Consistent marginals for the spin-½ Heisenberg two-leg ladder with a field along z

Each cell n ∈ ℤ has spins aₙ and bₙ of length ½ (ħ = 1), and

H = Σₙ [aₙ·aₙ₊₁ + bₙ·bₙ₊₁ + 2 aₙ·bₙ − 0.25 (aᶻₙ + bᶻₙ)].

Bound the ground-state energy per cell, e, by requiring a cluster's density matrix to look translation invariant.

Gaps and percentages come from the printed, rounded numbers, unless stated otherwise.

On the consecutive sites a₁, b₁, a₂, b₂, a₃ (written a₁…a₃), sharing each term equally among its copies gives

K = (1/2) (a₁·a₂ + a₂·a₃) + b₁·b₂ + a₁·b₁ + a₂·b₂ − (1/12) (aᶻ₁ + aᶻ₂ + aᶻ₃) − (1/8) (bᶻ₁ + bᶻ₂),

whose translates add up to H. The lowest sectors of K begin at −1.793 for total Sᶻ = −½ (10 states), −1.881 for ½ (10) and −1.000 for 3/2 (5). So e ≥ −1.881 (bounds are verified and rounded outwards). Averaged over translations, the true state has the same reduced density matrix (marginal) on a₁b₁a₂ and a₂b₂a₃, and minimizing ⟨K⟩ under that condition raises the bound to −1.774. To see what matters, each row below requires one more operator to have the same mean on all its copies in the cluster. Each was picked for its gain and simplicity, from up to 13 tried at that step.

operator | copies' means in the previous optimal density matrix | e ≥ | part of the full gain so far | lost if only this row is dropped (from unrounded values)
aᶻₙ | 0.12, −0.13, 0.45 | −1.838 | 40% | 30%
aₙ·bₙ | −0.583, −0.542 | −1.829 | 49% | 33%
bˣₙaˣₙ₊₁ + bʸₙaʸₙ₊₁ | 0.157, 0.093 | −1.814 | 63% | 38%
bᶻₙaᶻₙ₊₁ | 0.086, 0.035 | −1.794 | 81% | 33%
aₙ·aₙ₊₁ | −0.25, −0.35 | −1.778 | 96% | 15%
bᶻₙ | 0.063, −0.005 | −1.777 | 97% | 3%
aˣₙbᶻₙaˣₙ₊₁ + aʸₙbᶻₙaʸₙ₊₁ | 0.002, −0.010 | −1.774 | 100% | 2%

The multipliers of these conditions add terms that cancel between translates. Rounded, they give the certificate

K′ = 0.76 a₁·a₂ + 0.24 a₂·a₃ + b₁·b₂ + 0.34 a₁·b₁ + 1.66 a₂·b₂ + 0.04 aᶻ₁ − 0.28 aᶻ₂ − 0.01 aᶻ₃ + 0.07 bᶻ₁ − 0.32 bᶻ₂ + 1.5 (bˣ₁aˣ₂ + bʸ₁aʸ₂) − 1.5 (bˣ₂aˣ₃ + bʸ₂aʸ₃) + 1.47 bᶻ₁aᶻ₂ − 1.47 bᶻ₂aᶻ₃ + 0.36 (aˣ₁bᶻ₁aˣ₂ + aʸ₁bᶻ₁aʸ₂) − 0.36 (aˣ₂bᶻ₂aˣ₃ + aʸ₂bᶻ₂aʸ₃).

The lowest sectors of K′ begin at −1.778 for total Sᶻ = −½, −1.771 for ½ and −1.770 for 3/2. So e ≥ −1.778. The last row's −1.774 uses the multipliers before rounding, in a separate certificate.

Matrix-product states of bond dimension χ give e ≤ −1.569 (χ = 2), −1.710 (χ = 4) and −1.7186 (χ = 8 to 32). The best product state found has −1.0078, so the correlation energy is about 0.7108. The table's three lower bounds impose no condition, equal means for the terms of H, and equal marginals. The gap from the third to −1.7186 is given relative to the correlation energy.

best cluster tried of each length | states | no condition | terms of H | marginals | gap | time
a₁…b₂ | 16 | −2 | −2 | −2 | 40% | 0.3 s
a₁…a₃ | 32 | −1.881 | −1.819 | −1.774 | 7.8% | 0.06 s
b₁…a₄ | 64 | −1.829 | −1.748 | −1.745 | 3.7% | 0.07 s
a₁…a₄ | 128 | −1.811 | −1.740 | −1.734 | 2.2% | 0.1 s
a₁…b₄ | 256 | −1.800 | −1.734 | −1.734 | 2.2% | 0.3 s
a₁…a₅ | 512 | −1.785 | −1.7267 | −1.7237 | 0.72% | 2 s

Hence −1.7237 ≤ e ≤ −1.7186. The lower bound comes from the marginals on a₁…a₅, by a separate certificate that is not printed. On a₁…a₅, operators outside H close 37% of the gap left at −1.7267.

uncertified mean | optimum on 5 spins | on 9 | trial state
aₙ·aₙ₊₁ | −0.297 | −0.232 | −0.221
bₙ·bₙ₊₁ | −0.321 | −0.232 | −0.221
aₙ·bₙ | −0.577 | −0.630 | −0.638
aᶻₙ | 0.002 | 0.000 | 0.000
bᶻₙ | 0.005 | 0.000 | 0.000
bˣₙaˣₙ₊₁ + bʸₙaʸₙ₊₁ | 0.138 | 0.116 | 0.112
bᶻₙaᶻₙ₊₁ | 0.069 | 0.058 | 0.056
aˣₙbᶻₙaˣₙ₊₁ + aʸₙbᶻₙaʸₙ₊₁ | −0.001 | 0.000 | 0.000

The optimum has entropy 1.11 bits on a₁…a₃ but 1.47 on a₁b₁a₂, a drop that no translation-invariant state can have. On a₁…a₅ the drop is 0.40 bits.